Quantum bond vibrations in a C₁₈H₁₆⁻ skeleton with one six-membered ring and one eight-membered ring

In a Su–Schrieffer–Heeger model without Coulomb terms, 19 π electrons in all, each of spin ½, move on 18 carbon atoms, bonded along 1–2–3–4–5–6–7–8–9–10–11–12–5, 3–13–14–15–16–17–18–13. The one-electron matrix h has −t on each of the 19 bonds, and each t is the coordinate of its own untruncated oscillator, with the potential (t − 1)²/κ and the quantum ω. In units of an unstrained bond's hopping, κ = 0.4 and ω = 0.1. Enclose the ground energy E, counted from the free oscillators' zero-point energy.

Bounds are rounded outwards (lower ones down, upper ones up), and both terms of a bond's energy are rounded so as to lower it. The tables' gaps come from the printed numbers.

At t = 1, det(x + h) = x²(x − 1)²(x + 1)²(x² − 2)(x² − 3)(x⁸ − 12x⁶ + 47x⁴ − 64x² + 18). The occupied Hückel levels are −2.281, −2.062, −1.732, −1.473, −1.414, −1.000, −1.000, −0.612, 0, 0, the last singly, which before rounding give −23.150. A Lewis structure that doubles 1–2, 3–4, 5–12, 6–7, 8–9, 10–11, 13–18, 14–15, at t = 1.4, gives E ≤ −8·2.4 = −19.2.

At any geometry the electrons' energy is at least −tr|X| + μ, with X = h − μ, and tr|X| ≤ tr(A + XA⁻¹X)/2 for every matrix A > 0. That is quadratic in the t's, so H lies above a set of softened harmonic oscillators. For μ = 0 and a diagonal A, each atom adds −A/2. A bond gains −ct², with c the mean of 1/A on its two atoms, and its ground energy is −c/(1 − κc) + (ω/2)(√(1 − κc) − 1).
A = 1.9, as in McClelland's bound, gives E ≥ −18·0.95 − 19(0.6667 + 0.0056) = −29.8737. Better, take A = 1.4 on the one atom with one bond, 1.8 on the 14 atoms with two bonds and 2.2 on the three atoms with three bonds:
one bond of type 1–2: c = 40/63, 1 − κc = 47/63, energy −0.8511 − 0.0069
ten bonds of type 2–2: c = 5/9, 1 − κc = 7/9, energy −0.7143 − 0.006
seven bonds of type 2–3: c = 50/99, 1 − κc = 79/99, energy −0.633 − 0.0054
one bond of type 3–3: c = 5/11, 1 − κc = 9/11, energy −0.5556 − 0.0048
So E ≥ −(1·1.4 + 14·1.8 + 3·2.2)/2 − 1·0.858 − 10·0.7203 − 7·0.6384 − 1·0.5604 = −29.6902.

From above, relaxing the bonds to t = 1 + κp, with p the bond order, moves the levels to −2.80, −2.55, −2.17, −1.82, −1.77, −1.29, −1.27, −0.81, −0.08, 0.08, at an elastic cost of 2.952. From the unrounded levels, that determinant gives E ≤ −26.085, and mixing in states with one phonon and one electron–hole pair gives E ≤ −26.127 (40 ms). The tables give upper minus lower bound relative to the upper bound's gain over Hückel, here 2.977. The choice A = |X|, with μ at the Fermi level, makes the inequality exact at one geometry, but here μ lies on the half-filled level, so |X| is singular. The first two rows are worked above, and the last bound is a separate certificate with a full matrix A.
A | E ≥ | gap
a number | −29.8737 | 126%
by number of bonds | −29.6902 | 120%
optimized (20 ms) | −26.459 | 11%

The optimized A leaves frequencies of 0.37 to 0.90 times ω. Against the determinant it loses 0.374, 36% of that in the potential's minimum and 64% in zero-point energy, while the phonon admixture gains 0.042. Uncertified:
bonds | relaxed t | mean t in the lower bound
1–2 | 1.36 | 1.35
2–3 | 1.17 | 1.17
3–4, 14–15, 17–18 | 1.27 | 1.27
3–13 | 1.16 | 1.16
4–5 | 1.22 | 1.22
5–6 | 1.25 | 1.20
5–12 | 1.15 | 1.20
6–7 | 1.22 | 1.27
7–8 | 1.28 | 1.23
8–9 | 1.20 | 1.25
9–10 | 1.30 | 1.25
10–11 | 1.18 | 1.23
11–12 | 1.32 | 1.27
13–14, 13–18 | 1.24 | 1.24
15–16, 16–17 | 1.26 | 1.26

one change | range of relaxed t | E ≥, optimized A | E ≤ | gap
ω = 0.03 | as above | −26.276 | −26.098 | 6.0%
ω = 0.3 | as above | −26.877 | −26.199 | 22%
ω = 0.5 | as above | −27.236 | −26.258 | 31%
ω = 1 | as above | −28.041 | −26.372 | 52%
κ = 0.1 | 1.04 to 1.09 | −24.038 | −23.893 | 20%
κ = 0.2 | 1.08 to 1.18 | −24.854 | −24.637 | 15%
κ = 0.3 | 1.11 to 1.26 | −25.659 | −25.382 | 12%
κ = 1.2 | 1.42 to 2.11 | −32.868 | −32.134 | 8.2%
κ = 1.5 | 1.49 to 2.41 | −35.299 | −34.405 | 7.9%